Spin-3/2 Ising model on the diamond lattice, with J₁, J₂, J₃, h and D

The infinite diamond lattice has sites (0,0,0), (1,1,1), repeated with periods (2,2,0), (2,0,2) and (0,2,2), with metric R² = x² + y² + z². Each site has a doubled spin S = ±1 or ±3, and H = Σ J SᵢSⱼ + Σ D Sᵢ² − Σ h Sᵢ, counting each pair once, with couplings labelled by symmetry class.

class | R² | example | pairs per site
1 | 3 | (0,0,0) to (1,1,1) | 2
2 | 8 | (0,0,0) to (2,2,0) | 6
3 | 11 | (0,0,0) to (−3,1,1) | 6

Bound the ground-state energy per site, E₀, for (J₁, J₂, J₃, h, D) = (5, 2, −3, 19, 20), (−8, 4, 1, 122, 21) and (4, 2, −1, 120, 10).

With spatial averages M = ⟨S⟩, Q = ⟨S²⟩ and C = ⟨SᵢSⱼ⟩, the energy per site is E = 2J₁C₁ + 6J₂C₂ + 6J₃C₃ − hM + DQ. An inequality that holds in every state of a small cluster can be averaged over all the cluster's symmetry images. That makes it a linear constraint on these moments in any configuration, periodic or not. Below, a, b, c, … are the values on a cluster's sites, in order, and brackets give the classes of their pairs. Each step adds a constraint that the last optimum violates, and minimizes E again. The steps were picked from a wider search, with the final certificate known.

For (5, 2, −3, 19, 20), E = −19M + 20Q + 10C₁ + 12C₂ − 18C₃. Term by term, E ≥ −397 at the moments (M, Q, C₁, C₂, C₃) = (3, 1, −9, −9, 9).
On the site a (0,0,0), ⟨(a−2)²⟩ = 4 − 4M + Q ≥ 1, as the sum is odd, so L₁ = 3 − 4M + Q ≥ 0. It was −8 at the last optimum; now linear programming gives E ≥ −359 at (1, 1, −9, −9, 9).
On (0,0,0), (−3,1,1) [in class 3], (a−b+1)² ≥ 1 gives L₂ = Q − C₃ ≥ 0. It was −8; now E ≥ −237 at (3, 9, −9, −9, 9).
On (0,0,0), (1,1,1) [in class 1], (a+b−1)² ≥ 1 gives L₃ = −2M + Q + C₁ ≥ 0. It was −6; now E ≥ −180 at (0, 9, −9, −9, 9).
On the tetrahedron a (3,1,−1), b (2,−2,0), c (0,0,0), d (2,0,2) [bc, bd, cd in class 2; ab, ac, ad in 3], ⟨(b+c+d−a−1)²⟩ = 1 − 4M + 4Q + 6C₂ − 6C₃ ≥ 1, so L₄ = −2M + 2Q + 3C₂ − 3C₃ ≥ 0. It was −36; now E ≥ −39 at (−3, 3, −9, −1, 3).
On the tetrahedron a (0,0,0), b (2,2,0), c (3,−1,1), d (1,1,1) [ad, bd in 1; ab, cd in 2; ac, bc in 3], ⟨(a+b−c+d−1)²⟩ = 1 − 4M + 4Q + 4C₁ − 4C₃ ≥ 1, so L₅ = −M + Q + C₁ − C₃ ≥ 0. It was −6; now E ≥ −7 at (−3, 1, −7, −17/3, −3).
On the centred tetrahedron a (0,0,0), b (2,2,0), c (1,1,1), d (2,0,2), e (0,2,2) [ac, bc, cd, ce in 1; ab, ad, ae, bd, be, de in 2], ⟨(a+b+c+d+e−2)²⟩ = 4 − 20M + 5Q + 8C₁ + 12C₂ ≥ 1, so L₆ = 3 − 20M + 5Q + 8C₁ + 12C₂ ≥ 0. It was −56; now E ≥ 7/2 at (1/2, 1, 0, 1/6, 1/2).
The certificate is E − 7/2 = (1/4)L₃ + (13/4)L₄ + (33/4)L₅ + (3/16)L₆ + (65/16)(−1 + Q), in which no term is negative. From above, a search of periodic cells suggests S = −1 at (0,0,0), (1,5,1); otherwise S = +1, with periods (2,0,2), (2,4,−2), (−2,4,2) (8-site cell). Per cell SᵢSⱼ sums to 0 over 16, 8 over 48 and 24 over 48 pairs, which matches the optimum, so E₀ = 7/2.
Relative to the ordering energy (a uniformly random configuration’s energy minus this one’s), 100 − 7/2 = 193/2, the gap went 415%, 376%, 249%, 190%, 44%, 11%, 0, and dropping one constraint reopens it to 0.10% (L₃), 44% (L₄), 43% (L₅) or 11% (L₆). The simpler choice of S = +1 everywhere has moments (1, 1, 1, 1, 1), so the certificate's nonzero term is L₆ = 8, and it lies (3/16)·8 = 3/2 above the lower bound.

For (−8, 4, 1, 122, 21), E = −122M + 21Q − 16C₁ + 24C₂ + 6C₃. With L₁ to L₆, E ≥ −495 at (3, 9, 9, −5, −9).
On (0,0,0), (2,2,0) [in class 2], (a+b−3)² ≥ 1 gives L₇ = 4 − 6M + Q + C₂ ≥ 0. It was −10; now E ≥ −3975/13 at (9/13, 9, 9, −115/13, −9).
On the sites of L₇, (a+b−1)² ≥ 1 gives L₈ = −2M + Q + C₂ ≥ 0. It was −16/13; now E ≥ −299 at (1, 9, 9, −7, −9).
On the sites of L₂, (a+b−3)² ≥ 1 gives L₉ = 4 − 6M + Q + C₃ ≥ 0. It was −2; now E ≥ −287 at (1, 9, 9, −7, −7).
On the tetrahedron a (0,0,0), b (2,2,0), c (1,1,1), d (2,0,2) [ac, bc, cd in 1; ab, ad, bd in 2], ⟨(a+b−c+d−3)²⟩ = 9 − 12M + 4Q − 6C₁ + 6C₂ ≥ 1, so L₁₀ = 4 − 6M + 2Q − 3C₁ + 3C₂ ≥ 0. It was −32; now E ≥ −385/3 at (3, 9, 19/3, 5, 5).
On the sites of L₄, ⟨(a+b+c+d−7)²⟩ = 49 − 56M + 4Q + 6C₂ + 6C₃ ≥ 1, so L₁₁ = 24 − 28M + 2Q + 3C₂ + 3C₃ ≥ 0. It was −12; now E ≥ −313/3 at (3, 9, 19/3, 5, 9).
On the regular tetrahedron a (0,0,0), b (−2,2,0), c (−2,0,2), d (0,2,2) [all pairs in class 2], ⟨(a+b+c+d−7)²⟩ = 49 − 56M + 4Q + 12C₂ ≥ 1, so L₁₂ = 12 − 14M + Q + 3C₂ ≥ 0. It was −6; now E ≥ −301/3 at (3, 9, 25/3, 7, 7).
On the sites of L₆, ⟨(a+b−2c+d+e−3)²⟩ = 9 − 12M + 8Q − 16C₁ + 12C₂ ≥ 1, so L₁₃ = 2 − 3M + 2Q − 4C₁ + 3C₂ ≥ 0. It was −4/3; now E ≥ −293/3 at (5/3, 11/3, 3, 23/9, 23/9).
The certificate is E + 293/3 = (19/3)L₁ + (8/3)L₁₀ + 2L₁₁ + (4/3)L₁₂ + 2L₁₃. Take S = +3 where x − z ≡ 0 mod 3; otherwise S = +1 (6-site cell). Per cell SᵢSⱼ sums to 36 over 12, 92 over 36 and 92 over 36 pairs, which matches the optimum, so E₀ = −293/3.
Relative to the ordering energy, 105 + 293/3 = 608/3, the gap went 196%, 103%, 99%, 93%, 15%, 3.3%, 1.3%, 0, and dropping one constraint reopens it to 3.9% (L₁), 0.16% (L₁₀), 4.6% (L₁₁), 3.3% (L₁₂) or 1.3% (L₁₃). As C₁ = 3 − L₁ + 5L₁₀ − L₁₂ − 4L₁₃, any configuration within ε of E₀ has 3 − 2ε ≤ C₁ ≤ 3 + (15/8)ε.

For (4, 2, −1, 120, 10), E = −120M + 10Q + 8C₁ + 12C₂ − 6C₃. With L₁ to L₁₃, E ≥ −220 at (3, 9, 1, 7, 7).
On the sites of L₇, (a+b−5)² ≥ 1 gives L₁₄ = 12 − 10M + Q + C₂ ≥ 0. It was −2; now E ≥ −405/2 at (21/8, 9, −9/8, 21/4, 21/4).
On the sites of L₃, (a+b−3)² ≥ 1 gives L₁₅ = 4 − 6M + Q + C₁ ≥ 0. It was −31/8; now E ≥ −194 at (21/8, 9, 11/4, 21/4, 9).
On the sites of L₃, −3a − 3b + ab ≥ −9 in all 4² states, so L₁₆ = 9 − 6M + C₁ ≥ 0. It was −4; now E ≥ −162 at (21/8, 9, 27/4, 21/4, 9).
On the sites of L₄, ⟨(b+c+d−a−5)²⟩ = 25 − 20M + 4Q + 6C₂ − 6C₃ ≥ 1, so L₁₇ = 12 − 10M + 2Q + 3C₂ − 3C₃ ≥ 0. It was −15/2; now E ≥ −150 at (9/4, 6, 9/2, 9/2, 5).
On a cluster of 5 sites, optimized weights (not listed), checked on all 4⁵ states, give L₁₈ = 143 − 120M + 5Q + 8C₁ + 12C₂ ≥ 0. It was −7; now E ≥ −736/5 at (13/5, 37/5, 33/5, 33/5, 103/15).
The certificate is E + 736/5 = (14/5)L₁ + (6/5)L₁₄ + (24/5)L₁₆ + 2L₁₇ + (2/5)L₁₈. Take S = +1 where 2x + z ≡ 0 mod 5; otherwise S = +3 (10-site cell). Per cell SᵢSⱼ sums to 132 over 20, 396 over 60 and 412 over 60 pairs, which matches the optimum, so E₀ = −736/5.
Relative to the ordering energy, 50 + 736/5 = 986/5, the gap went 37%, 28%, 24%, 7.5%, 1.4%, 0, and dropping one constraint reopens it to 0.87% (L₁), 0.41% (L₁₄), 2.4% (L₁₆), 2.4% (L₁₇) or 1.4% (L₁₈). As C₂ = 33/5 + (11/10)L₁ − (13/5)L₁₄ − (12/5)L₁₆ + (3/10)L₁₈, any configuration within ε of E₀ has 33/5 − (13/6)ε ≤ C₂ ≤ 33/5 + (3/4)ε.

The searches whose results were kept took 0.5 s.